Young-diagram inequalities for the SU(5) three-leg ladder

For each n ∈ ℤ, the sites aₙ, bₙ and cₙ have five states (colours), P swaps two sites, and

H = Σₙ [P(aₙ, aₙ₊₁) + P(bₙ, bₙ₊₁) + P(cₙ, cₙ₊₁) + P(aₙ, bₙ) + P(bₙ, cₙ)].

Bound the ground-state energy per cell, e, in exact rationals.

Bounds are rounded outwards (lower ones down, upper ones up), but values after ≈ are rounded to the nearest. The gap and percentages come from the printed bounds.

Averaged over n, let x = ⟨P(aₙ, aₙ₊₁) + P(cₙ, cₙ₊₁)⟩/2, y = ⟨P(bₙ, bₙ₊₁)⟩ and z = ⟨P(aₙ, bₙ) + P(bₙ, cₙ)⟩/2, so that e = 2x + y + 2z. A block here is two groups of sites, with one coupling inside each and one between them. The sum P(A) of all swaps in a group equals Σ(column − row) over the boxes of its Young diagram, which has at most five rows and is written by row lengths. The swaps across are P(A; B) = P(A ∪ B) − P(A) − P(B), and α⊗β → γ gives the diagrams of A, B and A ∪ B. A block's lowest level, averaged over its images under the lattice's symmetries, is a linear inequality on the means, and a linear program combines these.

Single bonds give x ≥ −1, y ≥ −1 and z ≥ −1, so e ≥ −2 − 1 − 2 = −5. Such blocks of three, four, five or six gain nothing in x, y and z alone.

Bring in the uncoupled p = ⟨P(aₙ, bₙ₊₁) + P(bₙ, aₙ₊₁) + P(bₙ, cₙ₊₁) + P(cₙ, bₙ₊₁)⟩/4, which must cancel in the end:
- 2P(b₁, a₂; a₁) − P(b₁, a₂) is least for [11]⊗[1] → [111], at 2(−3 + 1) − (−1) = −3, tied with [2]⊗[1] → [21], so 2x + 2z − p ≥ −3.
- P(b₁, c₁, a₂, c₂, b₃; b₂) is least for [2111]⊗[1] → [21111], at −9 + 5 = −4, so 2y + 2z + p ≥ −4.
Then e = x + (1/2)(2x + 2z − p) + (1/2)(2y + 2z + p) ≥ −1 − 3/2 − 2 = −9/2 = −4.5. An optimal point is x = −1, y = −1, z = −3/4, p = −1/2.

Bring in the uncoupled q = ⟨P(aₙ, cₙ)⟩ and r = ⟨P(aₙ, aₙ₊₂) + P(cₙ, cₙ₊₂)⟩/2, which must cancel in the end:
- P(b₁, c₁, a₂, a₃; a₁, b₂) − P(a₁, b₂) is least for [1111]⊗[2] → [21111], at (−9 + 6 − 1) − 1 = −5, tied with [211]⊗[11] → [21111], [211]⊗[2] → [2211] and [22]⊗[2] → [222], so x + y + 2z + p + q + r ≥ −5.
- 2P(a₁, a₃; a₂) − P(a₁, a₃) is least for [11]⊗[1] → [111], at 2(−3 + 1) − (−1) = −3, tied with [2]⊗[1] → [21], so 4x − r ≥ −3.
- 3P(a₁, c₁, b₂; b₁) − P(a₁, c₁, b₂) is least for [111]⊗[1] → [1111], at 3(−6 + 3) − (−3) = −6, tied with [21]⊗[1] → [211] and [3]⊗[1] → [31], so 3y + 6z − 2p − q ≥ −6.
- 2P(a₁, c₁; b₁) − P(a₁, c₁) is least for [11]⊗[1] → [111], at 2(−3 + 1) − (−1) = −3, tied with [2]⊗[1] → [21], so 4z − q ≥ −3.
Then e = (14/17)x + (4/17)(x + y + 2z + p + q + r) + (4/17)(4x − r) + (2/17)(2y + 2z + p) + (3/17)(3y + 6z − 2p − q) + (1/17)(4z − q) ≥ −14/17 − 20/17 − 12/17 − 8/17 − 18/17 − 3/17 = −75/17 ≈ −4.4118. An optimal point is x = −1, y = −16/17, z = −25/34, p = −11/17, q = 1/17, r = −1.

All two-group blocks of up to six among seven consecutive sites (ordered a₁, b₁, c₁, a₂, …), with 10 unknowns, give e ≥ −4.3690 from 9 inequalities, a separate certificate that is not printed. The uncoupled p, q and r were picked with hindsight, by trying subsets of the means in this program's certificate.

From above, take products of antisymmetrized blocks. A swap is −1 inside one, and between blocks its mean is the chance of equal colours. Periods of 1, 2, 3 and 4 cells were searched.
- Single sites, repeated every two cells: give colour 1 to a₁, c₁, b₂ and colour 2 to b₁, a₂, c₂. Then x = 0, y = 0 and z = 0, so e ≤ 0.
- Pairs, repeated every four cells: antisymmetrize a₂a₃ in colours {1, 2}, b₂b₃ in colours {3, 4}, c₂c₃ in colours {1, 2}, a₄a₅ in colours {3, 4}, b₄b₅ in colours {1, 2} and c₄c₅ in colours {3, 4}. Then x = (4×0 − 4×1)/8 = −1/2, y = (2×0 − 2×1)/4 = −1/2 and z = 0, so e ≤ −3/2 = −1.5.
- Up to five sites, repeated every four cells: antisymmetrize a₁a₂a₃ in colours {1, 2, 3}, b₁c₁b₂c₂ in colours {1, 2, 4, 5} and b₃c₃a₄b₄c₄ in a singlet. Then x = (−4×1 + 4×1/5)/8 = −2/5, y = (−2×1 + 2×1/5)/4 = −2/5 and z = (2×1/6 + 1/5 − 5×1)/8 = −67/120, so e ≤ −139/60 ≈ −2.3167.

Numerically, weighted clusters of 7 sites certify e ≥ −4.160 (0.1 s for the best cluster tried), and a matrix-product state of bond dimension 32 certifies e ≤ −2.855 (55 s). The gap between the rational bounds −4.3690 (from all two-group blocks) and −139/60 is 2.05, about 53% of the best upper bound's depth below the infinite-temperature energy of 1.

The matrix-product state has x = −0.493, y = −0.428, z = −0.721, p = −0.230, q = −0.012 and r = 0.184 (uncertified).